Bottom of the lowest band, from local energies, in a tetragonal lattice with space group P4₂mc

A particle in the infinite continuum has H = −∇² + V, where

V = 2 C₁ + 2.5 C₂ − 2 C₃
C₁ = cos x + cos y
C₂ = cos x cos z − cos y cos z
C₃ = cos 2x sin z − cos 2y sin z

The coordinates are the phases bᵢ·r of the cell's reciprocal basis, so ∇² = ∂x² + ∂y² + 1.5∂z², with energies in units of ħ²b₁²/2m. Reciprocal vectors G = (h, j, l) have integer entries, and |G|² = h² + j² + 1.5l². Bound the least energy E₀, which is measured from V's mean.

Bounds are rounded outwards (lower ones down, upper ones up). Percentages come from the printed numbers.

Term by term V ≥ −(2×2 + 2.5×2 + 2×2) = −13, and subdividing the cell proves V ≥ v = −6.76. To improve on E₀ ≥ −6.76, write H = (∇ + ∇S)†·(∇ + ∇S) + ε, with S real and periodic. Here ε = V + ∇²S − |∇S|² is the local energy of exp(−S). The first term is nonnegative and annihilates exp(−S), so min ε ≤ E₀ ≤ max ε (Barta).

Build S from C₁, C₂ and C₃. Each symmetrized wave C below has −∇²C = tC, so its coefficient in ∇Cᵢ·∇Cⱼ is that in CᵢCⱼ times (tᵢ + tⱼ − t)/2.

wave | t | size at most
C₁ | 1 | 2
C₂ | 2.5 | 2
C₃ | 5.5 | 2
C₄ = cos x cos y | 2 | 1
C₅ = cos x sin z − cos y sin z | 2.5 | 2
C₆ = cos 2x + cos 2y | 4 | 2
C₇ = cos 2x cos z − cos 2y cos z | 5.5 | 2
C₈ = cos 2z | 6 | 1
C₉ = cos 2x cos y sin z − cos x cos 2y sin z | 6.5 | 2
C₁₀ = cos x sin 2z + cos y sin 2z | 7 | 2
C₁₁ = cos 2x cos 2y | 8 | 1
C₁₂ = cos x cos y cos 2z | 8 | 1
C₁₃ = cos 2x cos 2z + cos 2y cos 2z | 10 | 2
C₁₄ = cos 3x sin z − cos 3y sin z | 10.5 | 2
C₁₅ = cos 2x cos y sin 2z + cos x cos 2y sin 2z | 11 | 2
C₁₆ = cos 2x cos 2y cos 2z | 14 | 1
C₁₇ = cos 3x sin 2z + cos 3y sin 2z | 15 | 2
C₁₈ = cos 4x + cos 4y | 16 | 2
C₁₉ = cos 4x cos 2z + cos 4y cos 2z | 22 | 2

C₁² = 1 + 2 C₄ + (1/2) C₆, so |∇C₁|² = 1 − (1/2) C₆
C₁C₂ = (1/2) C₇, so ∇C₁·∇C₂ = −(1/2) C₇
C₁C₃ = (1/2) C₅ + C₉ + (1/2) C₁₄, so ∇C₁·∇C₃ = C₅ − C₁₄
C₂² = 1/2 − C₄ + (1/4) C₆ + (1/2) C₈ − C₁₂ + (1/4) C₁₃, so |∇C₂|² = 5/4 − (3/2) C₄ + (1/8) C₆ − (1/4) C₈ + (3/2) C₁₂ − (5/8) C₁₃
C₂C₃ = (1/4) C₁₀ − (1/2) C₁₅ + (1/4) C₁₇, so ∇C₂·∇C₃ = (1/8) C₁₀ + (3/4) C₁₅ − (7/8) C₁₇
C₃² = 1/2 − (1/2) C₈ − C₁₁ + C₁₆ + (1/4) C₁₈ − (1/4) C₁₉, so |∇C₃|² = 11/4 − (5/4) C₈ − (3/2) C₁₁ − (3/2) C₁₆ − (5/8) C₁₈ + (11/8) C₁₉

For S = s₁C₁ + s₂C₂ + s₃C₃, ε has mean −s₁² − 1.25 s₂² − 2.75 s₃², and its terms include C₁ times 2 − s₁, C₂ times 2.5 − 2.5 s₂ and C₃ times −2 − 5.5 s₃.

The coefficients 2, 1 and −4/11 would make ∇²S cancel V. Tuned for a term-by-term estimate, S = 0.21 C₂ − 0.36 C₃ gives
ε = −0.411525 + 2 C₁ + 1.975 C₂ − 0.02 C₃ + 0.06615 C₄ − 0.0055125 C₆ + 0.173025 C₈ + 0.0189 C₁₀ + 0.1944 C₁₁ − 0.06615 C₁₂ + 0.0275625 C₁₃ + 0.1134 C₁₅ + 0.1944 C₁₆ − 0.1323 C₁₇ + 0.081 C₁₈ − 0.1782 C₁₉.
The waves add up to at most 9.798 in size, so E₀ ≥ −10.21, which is no better than v.

Tuned for the true minimum, S = 0.57 C₁ + 0.45 C₂ − 0.28 C₃ gives
ε = −0.793625 + 1.43 C₁ + 1.375 C₂ − 0.46 C₃ + 0.30375 C₄ + 0.3192 C₅ + 0.1371375 C₆ + 0.2565 C₇ + 0.148625 C₈ + 0.0315 C₁₀ + 0.1176 C₁₁ − 0.30375 C₁₂ + 0.1265625 C₁₃ − 0.3192 C₁₄ + 0.189 C₁₅ + 0.1176 C₁₆ − 0.2205 C₁₇ + 0.049 C₁₈ − 0.1078 C₁₉.
At (π, π/2, 0), ε ≈ −3.29, and subdivision proves −3.31 ≤ ε ≤ 3.2 everywhere.

Since min ε is concave in S, it can be maximized numerically, and then proved by subdivision. The listed waves join S in order of their terms' sizes in the last ε above. The shortfall is measured from the upper end of −2.6729 ≤ E₀ ≤ −2.6728, which Ritz's method and a Schur complement give in 569 fully symmetric functions (the ground state is positive, so it has that symmetry).

waves in S | rounded coefficients of C₁, C₂, C₃ | E₀ ≥ | relative shortfall | time
C₁, C₂ and C₃ | 0.57, 0.45, −0.28 | −3.31 | 24% | 0.2 s
+ C₅, C₁₄ | 0.71, 0.44, −0.30 | −3.28 | 23% | 0.4 s
+ C₇, C₁₅, C₁₇ | 0.75, 0.49, −0.29 | −3.09 | 16% | 1.4 s
+ C₄, C₆, C₁₂, C₁₃, C₁₉ | 0.84, 0.54, −0.30 | −2.93 | 9.6% | 0.7 s
+ C₈, C₉, C₁₀, C₁₁, C₁₆, C₁₈ | 0.86, 0.59, −0.28 | −2.84 | 6.3% | 0.8 s
+ 19 more from the previous row's ε | 0.92, 0.59, −0.30 | −2.755 | 3.1% | 1.4 s

Second-order perturbation theory gives −2²×1/1 − 2.5²×(1/2)/2.5 − 2²×(1/2)/5.5 ≈ −5.614, which is provably too low, by about 110% of |E₀|.

Scale V by λ, and compare the first row's bound and relative shortfall with those of the Schur complement on the 9 functions of least t, which lowers λV among the rest to a floor proved afresh for each λ. Barta's bounds use the unrounded coefficients.

λ | E₀ at most | floor of λV | rounded coefficients in S | Barta | Schur
0.25 | −0.30447 | −1.69 | 0.29, 0.19, −0.084 | −0.474 (56%) | −0.30545 (0.32%)
1 | −2.6728 | −6.76 | 0.57, 0.45, −0.28 | −3.31 (24%) | −3.02 (13%)
4 | −16.4 | −27.1 | 1.0, 1.0, −0.75 | −18.4 (12%) | −26.3 (60%)
16 | −85.4 | −109 | 1.9, 2.1, −1.7 | −88.9 (4.1%) | −126.4 (48%)

Barta's bound is the higher only at λ = 4 and 16.